Two-electron density-matrix bounds for maleic anhydride (C₄H₂O₃) with C1–O1 at 1.7 Å, (8e, 8o)

The model geometry is planar C2v, with these bond lengths in Å: C1–O1, C4–O2 1.19; C1–C2, C3–C4 1.49; C1–O3, C4–O3 1.37; C2–C3 1.33; C2–H1, C3–H2 1.07. Angles: O3–C1–C2 107°, O1–C1–C2 130°, H1–C2–C1 122°. From there C1–O1 is set to 1.7 Å, the pieces moving rigidly. H is the Coulomb Hamiltonian of 8 electrons in the 8 natural orbitals of a ¹A′ CASSCF/6-31G solution, with 21 inner orbitals (20 a′, 1 a″) kept full. This finite model is defined by its integrals in double precision, and its lower bounds say nothing about the continuum.

Orbitals (Cs labels; main atomic weights):
1 (a″): π(C–C, C–O); O2 2p 36%, C4 2p 28%, C3 2p 20%
2 (a″): π(C–C, C–O); C2 2p 35%, O2 2p 24%, C3 2p 21%
3 (a′): σ(C1–O1); O1 2p 55%, C1 2p 29%
4 (a″): π(C1–O1); O1 2p 63%, C1 2p 23%
5 (a″): π*(C1–O1); C1 2p 40%, O1 2p 32%
6 (a′): σ*(C1–O1); O1 2p 43%, C1 2p 29%
7 (a″): π*(C–C, C–O); C2 2p 35%, C1 2p 17%, C4 2p 16%
8 (a″): π*(C–C, C–O); C4 2p 38%, C3 2p 27%, O2 2p 17%

The determinant Φ with occupations |22220000⟩ lies at −376.8338 hartree. E is H's lowest singlet eigenvalue, in millihartree (mEh) from there, and −E will be called the correlation energy. How closely does each positivity condition bound E, and what does it forbid?

Energy bounds are rounded outwards (lower ones down, upper ones up). The gaps and percentages that follow come from the printed numbers, and are rounded down where marked ≥.

⟨H⟩ is linear in the one- and two-electron density matrices (the moments), so its minimum under conditions that every state obeys is a lower bound, here certified in interval arithmetic. The minimizing moments are called the optimum. With annihilators a, occupations n = a†a and their total N, ⟨B†B⟩ ≥ 0 for any linear combination B of monomials aa (D), a†a† (Q) or a†a (G). For aaa (T1) or a†aa (T2), the three-electron terms cancel in ⟨B†B + BB†⟩ ≥ 0. The moments are spin-invariant, and obey the sum rules ⟨X(N − 8)⟩ = ⟨XS_z⟩ = 0 for X = 1 or a†a. So the 8 electrons form 10 singlet and 18 triplet pairs, as do the 8 holes. The 616 distinct moments fill blocks of these sizes.
operators | A′ | A″
D, Q, spin 0 | 24 | 12
D, Q, spin 1 | 16 | 12
G, spin 0 | 40 | 24
G, spin 1 | 40 | 24
T1, spin 1/2 | 74 | 94
T1, spin 3/2 | 30 | 26
T2, spin 1/2 | 224 | 288
T2, spin 3/2 | 104 | 120

H couples Φ by V = 165 mEh to a function with occupations |22202000⟩ that lies Δ = 369 above it, so those two alone reach about Δ/2 − √(V² + Δ²/4) = −63. Full CI (924 ¹A′ functions) gives a state Ψ with the leading weights |22220000⟩ 0.762, |22202000⟩ 0.075, |22111100⟩ 0.028, |22020200⟩ 0.022, |21211010⟩ 0.015, |11220011⟩ 0.014 and occupations 1.930, 1.904, 1.893, 1.749, 0.265, 0.108, 0.089, 0.062. Ψ proves E ≤ −222.112 and is numerically exact, so a lower bound's gap to that is its own slack. Among cheaper upper bounds, CISD (87 functions) gives −189, CISDT (299 functions) gives −193 and CISDTQ (625 functions) gives −219.8.

In the ladder, Pauli caps each spin orbital at one electron. An eigenvalue is the least value of a condition's mean square over B with coefficients of norm 1, and the last column has those below −10⁻⁵ of the next two conditions, at each optimum.
conditions | E ≥ | gap | gap over −E | seconds | eigenvalues
D | −4623 | 4400.888 | 1981% | 0.1 | Q −3.0, G −12
D+Pauli | −3937 | 3714.888 | 1673% | 0.1 | Q −1.0, G −6.0
DQ | −1668 | 1445.888 | 651% | 0.2 | G −3.0, T1 −0.50
DG | −244.1 | 21.988 | 9.9% | 0.2 | Q −0.064, T1 −0.062
DQG | −239.69 | 17.578 | 7.9% | 0.2 | T1 −0.018, T2 −0.028
DQG+T1 | −228.52 | 6.408 | 2.9% | 0.6 | T2 −0.0074
DQG+T2 | −224.113 | 2.001 | 0.90% | 4.4 | T1 −0.00012
DQG+T1+T2 | −224.102 | 1.990 | 0.90% | 4.7 | –

D alone lets orbital 3 [σ(C1–O1)] hold 3.33 electrons, and Pauli closes 16% of the D gap.

The D+Pauli optimum violates Q, for example on orbital 1 [π(C–C, C–O)]. For B = a†₁↑a†₁↓, B†B = (1−n₁↑)(1−n₁↓) = 1 − n₁↑ − n₁↓ + n₁↑n₁↓ has the mean 0.018 in Ψ, but −0.934 in that optimum. In all, Q closes 61% of the D+Pauli gap. Imposing this inequality alone gives E ≥ −3666, or 12% of the gain from Q.

The DQ optimum violates G, for example on orbitals 3 [σ(C1–O1)] and 8 [π*(C–C, C–O)]. For B = a†₃↑a₈↓, B†B = (1−n₃↑)n₈↓ = n₈↓ − n₃↑n₈↓ has the mean 0.002 in Ψ, but −0.692 in that optimum. In all, G closes 99% of the DQ gap. Imposing this inequality alone gains next to nothing. All of G on these 2 orbitals gains next to nothing.

The DG optimum violates Q, for example on orbitals 4 [π(C1–O1)] and 5 [π*(C1–O1)]. Take B₁ = a†₅↑a†₅↓ and B₂ = a†₄↑a†₄↓.
rounded mean of | Ψ | DG
B₁†B₁ = (1−n₅↑)(1−n₅↓) = 1 − n₅↑ − n₅↓ + n₅↑n₅↓ | 0.830 | 0.814
B₂†B₂ = (1−n₄↑)(1−n₄↓) = 1 − n₄↑ − n₄↓ + n₄↑n₄↓ | 0.095 | 0.094
B₁†B₂ = a₅↓a₅↑a†₄↑a†₄↓ = a†₄↑a†₄↓a₅↓a₅↑ | −0.265 | −0.292
In the last column the cross term's size exceeds the Cauchy–Schwarz limit √(0.814×0.094) = 0.277. For B = B₁ + 3B₂, ⟨B†B⟩ = 0.814 + 9×0.094 − 6×0.292 = −0.092, against 0.095 in Ψ. In all, Q closes 20% of the DG gap. Imposing this 2×2 block alone gains next to nothing. All of Q on these 2 orbitals gives E ≥ −243.3, or 18% of the gain from Q.

The DQG optimum violates T1, for example on orbitals 3 [σ(C1–O1)], 4 [π(C1–O1)] and 6 [σ*(C1–O1)]. Take B₁ = a₆↑a₄↓a₃↑ and B₂ = a₆↓a₄↑a₃↑ (braces are anticommutators).
rounded mean of | Ψ | DQG
{B₁†, B₁} = n₃↑n₄↓n₆↑ + (1−n₃↑)(1−n₄↓)(1−n₆↑) = 1 − n₃↑ − n₄↓ − n₆↑ + n₃↑n₄↓ + n₃↑n₆↑ + n₄↓n₆↑ | 0.009 | −0.001
{B₂†, B₂} = n₃↑n₄↑n₆↓ + (1−n₃↑)(1−n₄↑)(1−n₆↓) | 0.006 | −0.002
{B₁†, B₂} = [n₃↑ + (1−n₃↑)]a†₄↓a†₆↑a₆↓a₄↑ = a†₄↓a†₆↑a₆↓a₄↑ | 0.005 | 0.011
The last column's −0.002 for B₂ is already impossible, and the cross term makes it worse. For B = B₁ − B₂, ⟨B†B + BB†⟩ = −0.001 − 0.002 − 2×0.011 = −0.025, against 0.005 in Ψ. In all, T1 closes 64% of the DQG gap. Imposing this 2×2 block alone gives E ≥ −239.31, or 3.4% of the gain from T1. All of T1 on these 3 orbitals gives E ≥ −238.90, or 7.1% of that gain.

The DQG optimum violates T2, for example on orbitals 3 [σ(C1–O1)], 5 [π*(C1–O1)] and 6 [σ*(C1–O1)]. Take B₁ = a†₅↑a₆↑a₃↑ and B₂ = a†₅↓a₆↑a₃↓.
rounded mean of | Ψ | DQG
{B₁†, B₁} = n₃↑(1−n₅↑)n₆↑ + (1−n₃↑)n₅↑(1−n₆↑) = n₅↑ − n₃↑n₅↑ + n₃↑n₆↑ − n₅↑n₆↑ | 0.010 | 0.001
{B₂†, B₂} = n₃↓(1−n₅↓)n₆↑ + (1−n₃↓)n₅↓(1−n₆↑) | 0.008 | −0.001
{B₁†, B₂} = −[n₆↑ + (1−n₆↑)]a†₃↑a†₅↓a₅↑a₃↓ = −a†₃↑a†₅↓a₅↑a₃↓ | −0.005 | −0.009
The last column's −0.001 for B₂ is already impossible, and the cross term makes it worse. For B = B₁ + B₂, ⟨B†B + BB†⟩ = 0.001 − 0.001 − 2×0.009 = −0.018, against 0.008 in Ψ. In all, T2 closes 89% of the DQG gap. Imposing this 2×2 block alone gives E ≥ −239.49, or 1.3% of the gain from T2. All of T2 on these 3 orbitals gives E ≥ −239.18, or 3.3% of that gain.

T2 closes 69% of the DQG+T1 gap. Its eigenvalue −0.0074 at that optimum belongs to B = 0.50 n₆↑a₃↑ + 0.36 n₆↓a₃↑ + 0.26 a†₅↑a₆↑a₄↑ − 0.25 n₃↓a₃↑ − 0.24 a†₃↓a₆↓a₆↑ + …

The optima's moments, here and above, are uncertified. In this selection, n with no arrow counts both spins, and S is an orbital's spin.
rounded mean of | Ψ | DQG+T1+T2 | DQG+T1 | DQG | DQ
n₁ | 1.930 | 1.930 | 1.929 | 1.926 | 1.000
n₂ | 1.904 | 1.903 | 1.901 | 1.894 | 1.000
n₃ | 1.893 | 1.886 | 1.884 | 1.879 | 1.000
n₄ | 1.749 | 1.749 | 1.742 | 1.716 | 1.000
n₅ | 0.265 | 0.265 | 0.274 | 0.299 | 1.000
n₆ | 0.108 | 0.114 | 0.117 | 0.122 | 1.000
n₇ | 0.089 | 0.090 | 0.090 | 0.097 | 1.000
n₈ | 0.062 | 0.063 | 0.063 | 0.067 | 1.000
a†₅↑a†₅↓a₄↓a₄↑ | −0.265 | −0.263 | −0.273 | −0.294 | 0.169
a†₆↑a†₆↓a₃↓a₃↑ | −0.169 | −0.174 | −0.176 | −0.184 | 0.000
a†₇↑a†₇↓a₂↓a₂↑ | −0.098 | −0.099 | −0.103 | −0.124 | 0.237
S₃·S₄ | −0.021 | −0.021 | −0.021 | −0.026 | −0.024
S₁·S₂ | −0.020 | −0.020 | −0.019 | −0.016 | 0.007

So −224.102 ≤ E ≤ −222.112. CISD provably holds at least 189/239.69 ≥ 78.8% of the correlation energy by DQG, and 189/224.102 ≥ 84.3% by DQG+T1+T2.